Density-matrix conditions for a C₉H₉ anion with one pentagon in the Hubbard model

The neutral parent is C₉H₉, with the SMILES [CH2]C1=CC(=C)C(=C)C1=C. Its nine carbons, numbered in that order, have one π orbital each, and the nine bonds are 1–2–3–4–5, 6–7, 8–9, 2–8, 4–6 and 6–8. The Hamiltonian is H = −t Σ hᵢⱼ + U Σ nᵢ↑nᵢ↓, where hᵢⱼ = Σσ (c†ᵢσ cⱼσ + h.c.) hops along a bond. Here t = 1 and U = 4, so energies are in units of t.

We bound E₀, the lowest energy of this finite lattice model with 10 π electrons and any spin, by minimizing ⟨H⟩ under conditions that every two-electron density matrix obeys. The dual solutions are verified in interval arithmetic.

Bounds are rounded outwards (lower ones down, upper ones up). Gaps, gains and their percentages come from the printed numbers.

The Hückel levels are −2.353, −1.356, −1.160, −0.477, 0, 0.564, 0.738, 1.949 and 2.095, so 10 free electrons close a shell below a gap of 0.564. The best determinant found, which breaks spin symmetry with |n↑ − n↓| up to 0.88, gives E₀ ≤ −1.024 and a Lanczos vector of spin 0 over 15,876 determinants gives E₀ ≤ −2.070, a correlation energy of 1.046.

Averaged over spin rotations and the symmetry (1↔5, 2↔4, 6↔8, 7↔9), the one- and two-electron density matrices have 906 distinct entries, which fix ⟨H⟩ and are tied by ⟨Σnᵢ⟩ = 10 and ⟨c†c(Σnᵢ − 10)⟩ = 0. Condition D asks for ⟨A†A⟩ ≥ 0 for every combination A of products cc, which gives blocks of 45 singlet and 36 triplet pairs. Alone, it lets all 45 electron pairs take the ground state of two electrons with the one-body terms divided by 9. That energy is at least −0.4597 for a singlet and −0.4121 for a triplet, so E₀ ≥ 45×(−0.4597) = −20.6865. This puts 8.32 electrons in one orbital.

Q does the same for c†c†, and G for c†c less a constant, with 81 charge and 81 spin operators. T1 and T2 ask for ⟨A†A + AA†⟩ ≥ 0 with A made of ccc or of c†cc, in which three-electron terms cancel. Here their terms lie on at most two atoms or on one of the 13 connected triples. Symmetry splits the blocks further.

conditions | largest block | seconds | E₀ ≥ | gap/correlation energy
DQ | 25 | 0.8 | −4.162 | 200%
DG | 41 | 2.9 | −3.095 | 98%
DQG | 41 | 3.1 | −2.640 | 54%
DQG + T1 | 49 | 4.1 | −2.487 | 40%
DQG + T2 terms within a bond | 41 | 3.3 | −2.640 | 54%
DQG + T2 terms on any two atoms | 113 | 4.9 | −2.495 | 41%
DQG + T1 + T2 | 152 | 10 | −2.340 | 26%

The optima found violate the missing conditions by these lowest eigenvalues, for A with a unit vector of coefficients over distinct products of spin orbitals.

optimum | Q (singlet, triplet) | G (charge, spin) | T1 (spin ½, 3/2) | T2 (spin ½, 3/2)
D | −3.6, −3.6 | −10, −33 | −3.3, −2.9 | −21, −21
DQ | imposed | −0.42, −0.46 | −0.10, −0.059 | −0.46, −0.44
DG | −0.12, −0.044 | imposed | −0.061, −0.012 | −0.098, −0.040
DQG | imposed | imposed | −0.026, −0.0076 | −0.042, −0.024
DQG + T1 | imposed | imposed | imposed | −0.026, −0.023

A most violated T2 operator at the DQG optimum has 5%, 80% and 15% of its weight on one, two and three atoms. Of the 0.300 that T1 and T2 gain together, T1 alone brings 51% and T2 within bonds 0%. Taking one block out of DQG lowers its unrounded bound by 0.372 for Q's singlets, 0.298 for G's spin block, 0.100 for D's singlets, 0.062 for G's charge block and 0.009 for Q's triplets, and by under 0.001 for D's triplets. Some of the uncertified optimal moments compare with the symmetry-averaged trial state's as follows.

moment | DQ | DQG | all five | trial state
⟨n₁⟩ | 1.129 | 1.099 | 1.104 | 1.129
⟨n₂⟩ | 1.119 | 1.125 | 1.131 | 1.159
⟨n₃⟩ | 1.166 | 1.153 | 1.165 | 1.249
⟨n₆⟩ | 1.088 | 1.115 | 1.105 | 1.052
⟨n₇⟩ | 1.081 | 1.085 | 1.077 | 1.036
⟨n₁↑n₁↓⟩ | 0.142 | 0.127 | 0.139 | 0.163
⟨n₂↑n₂↓⟩ | 0.150 | 0.198 | 0.219 | 0.249
⟨n₃↑n₃↓⟩ | 0.178 | 0.193 | 0.219 | 0.304
⟨n₆↑n₆↓⟩ | 0.125 | 0.186 | 0.194 | 0.159
⟨n₇↑n₇↓⟩ | 0.106 | 0.118 | 0.119 | 0.096
⟨h₁₂⟩ | 1.211 | 1.026 | 1.030 | 1.044
⟨h₂₃⟩ | 0.963 | 0.934 | 0.961 | 1.009
⟨h₂₈⟩ | 0.666 | 0.784 | 0.805 | 0.717
⟨h₆₇⟩ | 1.325 | 1.068 | 1.085 | 1.189
⟨h₆₈⟩ | 0.727 | 0.818 | 0.824 | 0.701
⟨S₁·S₂⟩ | −0.708 | −0.332 | −0.300 | −0.276
⟨S₂·S₃⟩ | −0.417 | −0.208 | −0.200 | −0.173
⟨S₂·S₈⟩ | −0.204 | −0.137 | −0.134 | −0.104
⟨S₆·S₇⟩ | −0.852 | −0.365 | −0.358 | −0.433
natural occupation 4 | 1.812 | 1.627 | 1.607 | 1.601
natural occupation 5 | 1.665 | 1.394 | 1.416 | 1.599
natural occupation 6 | 0.443 | 0.694 | 0.676 | 0.432
natural occupation 7 | 0.194 | 0.449 | 0.438 | 0.424

As U varies, the first three rungs give these lower bounds.

U | best determinant | trial spin | E₀ ≤ | DQ | DG | DQG | last gap/correlation energy
−4 | −23.849 | 0 | −24.934 | −116.936 | −25.366 | −25.262 | 30%
1 | −7.869 | 0 | −8.052 | −8.478 | −8.122 | −8.089 | 20%
2 | −5.163 | 0 | −5.775 | −6.828 | −6.099 | −5.942 | 27%
4 | −1.024 | 0 | −2.070 | −4.162 | −3.095 | −2.640 | 54%
8 | 4.747 | 0 | 3.529 | 0.383 | 1.053 | 2.432 | 90%
16 | 13.505 | 0 | 12.574 | 8.750 | 6.973 | 11.067 | 162%